Forces and potentials from energy bounds for ¹A₁, ³E and ¹E in He₃⁴⁺ beside a charge −1/2 (regular tetrahedron, R = 1.25 bohr)

Two electrons move in the continuum around fixed point charges: He(1), He(2), He(3) and X form a regular tetrahedron of edge R, where R = 1.25. In atomic units Ĥ = h₁ + h₂ + 1/r₁₂, with h = −∇²/2 − 2/r_He(1) − 2/r_He(2) − 2/r_He(3) + (1/2)/r_X. Energies omit the Coulomb energy among the centres, −3·1/1.25 + 3·4/1.25 = 7.2. The point group is C3v, with He(1) at (0.36, 0.63, −0.08), He(2) at (0.36, −0.63, −0.08), He(3) at (−0.72, 0, −0.08) and X at (0, 0, 0.94). In each of the sectors ¹A₁ (totally symmetric), ³E (transforming like x) and ¹E, the levels are E₀ ≤ E₁ ≤ …, with each multiplet counted once. What does an enclosure of E₀ prove about the exact state?

Bounds are rounded outwards (lower ones and ρ down, upper ones up), and the factor 2λ + 2c − s is rounded up. Relative widths come from the printed numbers.

Certified lower bounds on the levels of h include −5.535 (1a₁), −3.914 (1e), −2.590 (2a₁), −1.895 (2e) and −1.608 (3e). Their sums bound the levels of Ĥ, as the repulsion is positive. Bazley's projection, 1/r₁₂ ≥ (Q r₁₂ Q)⁻¹ with Q spanned by the pairs of 22 orbitals, restores part of it:

sector | some low configurations without repulsion | Bazley's E₀ ≥ | Bazley's E₁ ≥
¹A₁ | (1a₁)² −11.070, 1a₁ 2a₁ −8.125, (1e)² −7.828 | −10.025 | −7.367
³E | 1a₁ 1e −9.449, 1a₁ 2e −7.430, 1a₁ 3e −7.143 | −8.716 | −6.880
¹E | 1a₁ 1e −9.449, (1e)² −7.828, 1a₁ 2e −7.430 | −8.372 | −7.055

A normalized ψ of K correlated Gaussians has λ = ⟨Ĥ⟩ and r = (Ĥ − λ)ψ. Even with half its kinetic energy, h is certified to stay above −7.7. So with T the electrons' kinetic energy and any s > 0, Ĥ + c ≥ (T + s)/2 for c = 15.4 + s/2. Given ρ ≤ E₁ and μ ≥ ⟨r|(Ĥ + c)⁻¹|r⟩, the weighted Temple inequality bounds λ − E₀ by ε = μ(ρ + c)/(ρ − λ). Where Bazley's bound on E₀ is closer, ε is the distance to that. The part χ of ψ orthogonal to the exact state lies above ρ and has ⟨χ|Ĥ − E₀|χ⟩ ≤ ε, so ‖χ‖² ≤ b = ε/(ρ − λ) and ⟨χ|T|χ⟩ ≤ τ = 2ε + (2λ + 2c − s)b. By hydrogen's inequality ⟨χ|1/r|χ⟩ ≤ ‖χ‖‖∇χ‖, its 1/r₁₂ is at most √(bτ), and its Σ1/r over both electrons twice that. For an operator A ≥ 0, √⟨A⟩ obeys the triangle inequality, so the exact mean lies between the two values (√⟨ψ|A|ψ⟩ ± √⟨χ|A|χ⟩)², once the larger is divided by 1 − b. Each step is rounded outwards, with μ covering the rounding of λ, and each ± has one more unit in its last digit for the rounding of the root before it. Each Σ1/r is averaged over equivalent centres.

¹A₁ has ρ = −7.367, s = 5 and c = 17.9. Some smaller bases give:

K | λ | μ | ε | b | τ | √(T in ψ) ± √τ | exact T
16 | −9.9776 | 0.00307 | 0.0124 | 0.00475 | 0.0764 | 1.988 ± 0.278 | [2.9, 5.2]
32 | −9.97874 | 0.000392 | 0.00159 | 0.000609 | 0.00979 | 1.9888 ± 0.0991 | [3.57, 4.37]
64 | −9.978886 | 4.84×10⁻⁵ | 0.000196 | 7.51×10⁻⁵ | 0.00121 | 1.9888 ± 0.0349 | [3.81, 4.10]

At K = 128 (76 s), λ = −9.9789015 and μ = 6.37×10⁻⁶. Rounding up, ε = 0.0000257, b = 0.0000257/2.6119015 = 9.84×10⁻⁶, τ = 2·0.0000257 + 10.85·9.84×10⁻⁶ = 0.000159 and √(bτ) = 3.96×10⁻⁵.

A | mean in ψ | its root ± √(bound in χ) | exact mean | relative width
T | 3.95546 | 1.9888 ± 0.0128 | [3.90, 4.01] | 2.8%
1/r₁₂ | 1.011814 | 1.00589 ± 0.00631 | [0.999, 1.025] | 2.6%
Σ1/r_He(1) | 2.630488 | 1.62188 ± 0.00891 | [2.601, 2.660] | 2.2%
Σ1/r_X | 1.673513 | 1.29364 ± 0.00891 | [1.650, 1.697] | 2.8%

³E has ρ = −6.88, s = 5 and c = 17.9. Some smaller bases give:

K | λ | μ | ε | b | τ | √(T in ψ) ± √τ | exact T
16 | −8.6998 | 0.00631 | 0.0162 | 0.00891 | 0.152 | 2.268 ± 0.391 | [3.5, 7.2]
32 | −8.70233 | 0.00106 | 0.00642 | 0.00353 | 0.0602 | 2.268 ± 0.247 | [4.0, 6.4]
64 | −8.702742 | 0.000147 | 0.000889 | 0.000488 | 0.00832 | 2.2679 ± 0.0914 | [4.73, 5.57]

At K = 128 (75 s), λ = −8.702794 and μ = 2.26×10⁻⁵. Rounding up, ε = 0.000137, b = 0.000137/1.822794 = 7.52×10⁻⁵, τ = 2·0.000137 + 13.40·7.52×10⁻⁵ = 0.00129 and √(bτ) = 0.000312.

A | mean in ψ | its root ± √(bound in χ) | exact mean | relative width
T | 5.14346 | 2.2679 ± 0.0361 | [4.98, 5.31] | 6.4%
1/r₁₂ | 0.72532 | 0.8517 ± 0.0178 | [0.695, 0.757] | 8.5%
Σ1/r_He(1) | 2.55935 | 1.5998 ± 0.0251 | [2.47, 2.65] | 7.0%
Σ1/r_X | 1.56901 | 1.2526 ± 0.0251 | [1.50, 1.64] | 8.9%

¹E has ρ = −7.055, s = 5 and c = 17.9. Some smaller bases give:

K | λ | μ | ε | b | τ | √(T in ψ) ± √τ | exact T
16 | −8.300 | 0.0127 | 0.072 | 0.0579 | 0.967 | 2.205 ± 0.985 | [1.4, 10.9]
32 | −8.3055 | 0.00202 | 0.0176 | 0.0141 | 0.236 | 2.206 ± 0.487 | [2.9, 7.4]
64 | −8.30631 | 0.000280 | 0.00243 | 0.00195 | 0.0326 | 2.206 ± 0.182 | [4.0, 5.8]

At K = 128 (54 s), λ = −8.306413 and μ = 6.18×10⁻⁵. Rounding up, ε = 0.000536, b = 0.000536/1.251413 = 0.000429, τ = 2·0.000536 + 14.19·0.000429 = 0.00716 and √(bτ) = 0.00176.

A | mean in ψ | its root ± √(bound in χ) | exact mean | relative width
T | 4.86737 | 2.2062 ± 0.0848 | [4.50, 5.26] | 16%
1/r₁₂ | 1.01715 | 1.0085 ± 0.0421 | [0.93, 1.11] | 18%
Σ1/r_He(1) | 2.49492 | 1.5795 ± 0.0595 | [2.31, 2.69] | 15%
Σ1/r_X | 1.55723 | 1.2479 ± 0.0595 | [1.41, 1.72] | 20%

The total energy E is E₀ ∈ [λ − ε, λ] plus the centres' own 7.2. The virial theorem gives the force on a uniform stretch, −R dE/dR = E + ⟨T⟩:

state | E | E + ⟨T⟩ | dE/dR | the frame tends to
¹A₁ | [−2.7790, −2.7789] | [1.1210, 1.2311] | [−0.985, −0.896] | expand
³E | [−1.5030, −1.5027] | [3.4770, 3.8073] | [−3.05, −2.78] | expand
¹E | [−1.1070, −1.1064] | [3.3930, 4.1536] | [−3.33, −2.71] | expand

The exact means are ordered (with chains of overlapping ones in braces) as follows.
T: ¹A₁ < {¹E, ³E}
1/r₁₂: ³E < {¹E, ¹A₁}
Σ1/r_He(1): {¹E, ³E, ¹A₁}
Σ1/r_X: {¹E, ³E, ¹A₁}, where ³E lies below ¹A₁